⁵⁰Cr in the f7/2–p3/2 shell model with a surface delta force, spin 0

⁵⁰Cr is modelled as four protons and six neutrons outside an inert ⁴⁰Ca core, in the finite basis of the orbits 0f7/2 and 1p3/2 at ε = 0 and 2.1 MeV. They interact only through the surface delta force −4πA δ(Ω₁₂), with all radial integrals set to 1 and A = 0.25 MeV for pairs of isospin 0 and 0.4 MeV for isospin 1. Bound E, the lowest of the 706 levels with spin I = 0.

Bounds are rounded outwards (lower ones down, upper ones up). Gaps come from the printed numbers, and each set of other percentages is rounded to sum to 100%, counting any unlisted rest.

Diagonal elements of the interaction V, in MeV:
f7/2–f7/2, J = 0…7: −1.60, −0.52, −0.38, −0.25, −0.19, −0.23, −0.09, −0.41
f7/2–p3/2, J = 2…5: −0.34, −0.38, −0.03, −0.67 (T = 0) and −0.82, 0, −0.25, 0 (T = 1)
p3/2–p3/2, J = 0…3: −0.80, −0.30, −0.16, −0.30
Between J = 0 pairs in f7/2, p3/2, V ≈ [−1.60, −1.13; −1.13, −0.80].

Average over all determinants of protons (f7/2)⁴, neutrons (f7/2)⁶. Pair counts times means of the unrounded V, isospin 0 then 1, are 13.5·(−0.3333) + 31.5·(−0.2286) for f7/2–f7/2. With Σε = 0, this centroid, taken without regard to spin, is −11.70.

H is the sum over 45 pairs of V + (ε₁ + ε₂)/9, whose lowest eigenvalues, with their (J, T), are at least −2.264 (0, 1), −1.183 (2, 1), −0.739 (5, 0) and −0.704 (3, 0). So E ≥ 45·(−2.264) ≥ −101.88. By Yang's bound one pair state holds at most 10·16/(2·24) = 10/3 pairs, so filling the multiplets gives E ≥ 10·(−2.264) + 35·(−1.183) ≥ −64.05.

Minimizing ⟨H⟩ over two-body density matrices that obey necessary conditions gives a lower bound. Coupled to good angular momentum, the matrix has 30 entries, with ⟨I²⟩ = 0 and ⟨T²⟩ ≥ 2. D, Q and G require ⟨O†O⟩ ≥ 0 for O = aa, a†a† and a†a, and T1 and T2 require ⟨O†O + OO†⟩ ≥ 0 for a†a†a† and a†a†a, in blocks labelled by the rank and isospin of O. Where a row's optimum clearly violates a block not yet imposed, one is named. The last row gives up isospin averaging, to fix exactly Z = 4 valence protons.
conditions | blocks, largest size | E ≥ | gap | violated eigenvalue | time
D | 12, 3 | −61.48 | 776% | G(1, 0): −3.1 | 20 ms
DQ | 24, 3 | −61.48 | 776% | G(1, 0): −3.1 | 30 ms
DG | 28, 4 | −21.47 | 72% | T2(5/2, 1/2): −0.25 | 40 ms
DQG | 40, 4 | −21.47 | 72% | T2(5/2, 1/2): −0.25 | 40 ms
+T1 | 58, 12 | −20.65 | 58% | T2(7/2, 1/2): −0.13 | 90 ms
+T2 | 79, 34 | −17.95 | 10% | – | 0.3 s
+sharp Z | 86, 68 | −17.89 | 9.0% | – | 2 s
From above, diagonalization (36,156 states, 3 s) gives −17.38. So −17.89 ≤ E ≤ −17.38 MeV, with the lower bound from the +sharp Z row, whose own certificate isn't printed. Gaps to that upper bound are shares of 5.68 MeV, the trial state's gain below the centroid.

In the trial state, the DQG certificate's squares make up its gap of 4.09 MeV (G 91%, D 9%). Of its 16 G blocks, these matter most. Listed, from unrounded values, are the lowest eigenvalue at the DQ optimum, the MeV lost if the block is dropped, its squares' value in the trial state, and the main transitions in its leading square (where that is well determined).
block | eigenvalue | loss | value | transitions
(3, 0) | −3.10 | 2.0 | 0.30 | 42% p3/2→f7/2, 33% f7/2→f7/2, 18% p3/2→p3/2
(5, 0) | −1.95 | 1.8 | 0.30 | 55% p3/2→f7/2, 25% f7/2→f7/2, 20% f7/2→p3/2
(3, 1) | −0.78 | 0.47 | 0.63 | 32% p3/2→f7/2, 31% p3/2→p3/2, 30% f7/2→f7/2
(1, 1) | −1.40 | 0.26 | 0.47 | 64% f7/2→f7/2, 36% p3/2→p3/2
(2, 1) | −0.38 | 0.25 | 0.66 | 56% p3/2→f7/2, 27% f7/2→f7/2, 16% p3/2→p3/2
(2, 0) | −1.95 | 0.22 | 0.21 | 74% p3/2→f7/2, 16% f7/2→p3/2, 8% f7/2→f7/2
(5, 1) | −0.38 | 0.17 | 0.84 | 59% p3/2→f7/2, 25% f7/2→f7/2, 16% f7/2→p3/2
(1, 0) | −3.10 | 0.038 | 0.03 | –

The orbits' occupations (uncertified), and the number of pairs in the fullest J = 0 isotriplet:
optimum | f7/2 | p3/2 | pairs
DQ | 6.90 | 3.10 | 26.76
DQG | 8.18 | 1.82 | 3.79
+T1 | 8.63 | 1.37 | 3.77
+T2 | 8.93 | 1.07 | 2.71
diagonalization | 9.10 | 0.90 | 3.03

With ⟨H⟩ ≤ −17.38 added, the last rung proves that the lowest state has, on average, 8.07 to 9.63 nucleons in f7/2 and 0.37 to 1.93 in p3/2. So f7/2 holds at least 0.37 fewer than the 10 of simple filling.